A lower bound from overlapping impurity models for a C₁₂H₁₂ hydrocarbon with one hexagon in the Hubbard model

The molecule is C₁₂H₁₂, with the SMILES C=CC=C1C(=C)C=CC(=C)C1=C. Its 12 carbons, numbered in that order, have one π orbital each, and the 12 bonds are 1–2–3–4–5–6, 7–8–9–10, 11–12, 4–11, 5–7 and 9–11. The Hamiltonian is H = −t Σ hᵢⱼ + U Σ nᵢ↑nᵢ↓, where hᵢⱼ = Σσ (c†ᵢσ cⱼσ + h.c.) hops along a bond. Here t = 1 and U = 2, so energies are in units of t.

We bound E₀, the lowest energy of this finite lattice model with 12 π electrons, by writing H as small impurity models plus free electrons.

Bounds are rounded outwards (lower ones down, upper ones up). Gaps and their percentages come from the printed numbers.

The Hückel levels are ±2.343, ±1.648, ±1.473, ±1.145, ±0.427 and ±0.359, so 12 free electrons close a shell below a gap of 0.718. The best determinant found, which breaks spin symmetry with |n↑ − n↓| up to 0.65, gives −9.003 and a Lanczos vector of spin 0 over 853,776 determinants gives E₀ ≤ −9.846. The difference, 0.843, serves as the correlation energy.

Let P be the spin-summed density matrix of free electrons at a temperature τ. For τ = 0.5, the best of seven tried for single atoms, the chemical potential is 0.00 and the occupations, each rounded from its full value, are 1.98, 1.93, 1.90, 1.82, 1.40, 1.34, 0.66, 0.60, 0.18, 0.10, 0.07 and 0.02. In P, atom i is tied to just one other orbital, its bath fᵢ ∝ Σ Pᵢⱼcⱼ over j ≠ i. Since 2n↑n↓ = (n − 1)² + (n − 1), we take from H, for each atom, the two-orbital piece (nᵢ − 1)² − vΣσ(c†ᵢσfᵢσ + h.c.), with fᵢ normalized. What remains has no interaction, and the lowest energies of all the parts add up to a lower bound, although the fᵢ overlap. A piece's lowest energy is 0.5 − √(0.25 + 4v²). Below, fᵢ is row i of 100P, rounded and without its smallest entries; v is tuned; and the slack is the piece's mean in the trial state less its bound.

atom | fᵢ ∝ | v | energy ≥ | slack
1 | 65c₂ − 10c₄ + 3c₁₂ | 0.35 | −0.3603 | 0.061
2 | 65c₁ + 55c₃ − 7c₁₁ − 6c₅ + 3c₈ | 0.61 | −0.8185 | 0.051
3 | 55c₂ + 52c₄ − 9c₆ − 9c₁₂ − 5c₇ − 4c₉ | 0.4 | −0.4434 | 0.097
4 | 52c₃ + 45c₁₁ + 44c₅ − 12c₈ − 10c₁ − 5c₁₀ | 0.46 | −0.5471 | 0.092
5 | 58c₆ + 49c₇ + 44c₄ − 11c₉ − 6c₂ − 5c₁₂ | 0.65 | −0.8929 | 0.071
6 | 58c₅ − 9c₃ − 9c₈ − 5c₁₁ + 4c₁₀ | 0.32 | −0.3122 | 0.076
7 | 60c₈ + 49c₅ − 12c₁₁ − 9c₁₀ − 5c₃ | 0.43 | −0.4948 | 0.072
8 | 60c₇ + 49c₉ − 12c₄ − 9c₆ − 6c₁₂ + 3c₂ | 0.44 | −0.5122 | 0.070
9 | 59c₁₀ + 49c₈ + 43c₁₁ − 11c₅ − 4c₃ | 0.64 | −0.8742 | 0.070
10 | 59c₉ − 11c₁₂ − 9c₇ − 5c₄ + 4c₆ | 0.29 | −0.2658 | 0.067
11 | 60c₁₂ + 45c₄ + 43c₉ − 12c₇ − 7c₂ − 5c₆ | 0.61 | −0.8185 | 0.067
12 | 60c₁₁ − 11c₁₀ − 9c₃ − 6c₈ − 5c₅ + 3c₁ | 0.3 | −0.2811 | 0.065

The 12 pieces add up to at least −6.621. H's one-body matrix less theirs has eigenvalues e = ±1.1210, ±0.5158, ±0.3494, ±0.1696, ±0.0018 and ±0.0008, and the remainder is Σ e(n − 1) over those orbitals. With 12 electrons Σ e(n − 1) is at least −4.317, so E₀ ≥ −4.317 − 6.621 = −10.938. The 12 pieces' slacks add up to 0.859, which is 79% of the 1.092 between this and the upper bound. The pieces take so much hopping that the gap at the Fermi level shrinks from 0.718 to almost nothing in the remainder.

With P unrounded, τ sets how far the baths reach. A piece can also be a bond with its baths (orthogonalized to it and each other), any one-body terms and tuned shares of U. Each bound is found and verified in about 0.2 s for atoms and 1.4 s for bonds, and gaps are shares of the correlation energy.

τ | neighbours' share of Σ Pᵢⱼ², i ≠ j | E₀ ≥ from 12 atoms | gap | E₀ ≥ from 12 bonds | gap
0.1 | 84% | −11.297 | 172% | −10.173 | 39%
0.2 | 89% | −11.097 | 148% | −10.173 | 39%
0.3 | 93% | −10.961 | 132% | −10.171 | 39%
0.5 | 96% | −10.923 | 128% | −10.139 | 35%
0.7 | 98% | −11.012 | 138% | −10.127 | 33%
1 | 99% | −11.175 | 158% | −10.155 | 37%
2 | 99.9% | −11.423 | 187% | −10.259 | 49%

Without baths, the bounds and gaps are −14.793 (587%) for atoms, −12.970 (371%) for bonds, −11.446 (190%) for triples and −10.416 (68%) for connected sets of four. At best, −10.127 ≤ E₀ ≤ −9.846. At other U, the best of those temperatures give:

U | best determinant | E₀ ≤ | τ | E₀ ≥ from atoms | gap | τ | E₀ ≥ from bonds | gap
0.5 | −13.292 | −13.359 | 0.1 | −13.498 | 207% | 0.1 | −13.385 | 39%
1 | −11.792 | −12.058 | 0.2 | −12.500 | 166% | 0.1 | −12.153 | 36%
4 | −5.535 | −6.777 | 1 | −8.459 | 135% | 1 | −7.223 | 36%
8 | −2.938 | −3.883 | 2 | −5.419 | 163% | 2 | −4.261 | 40%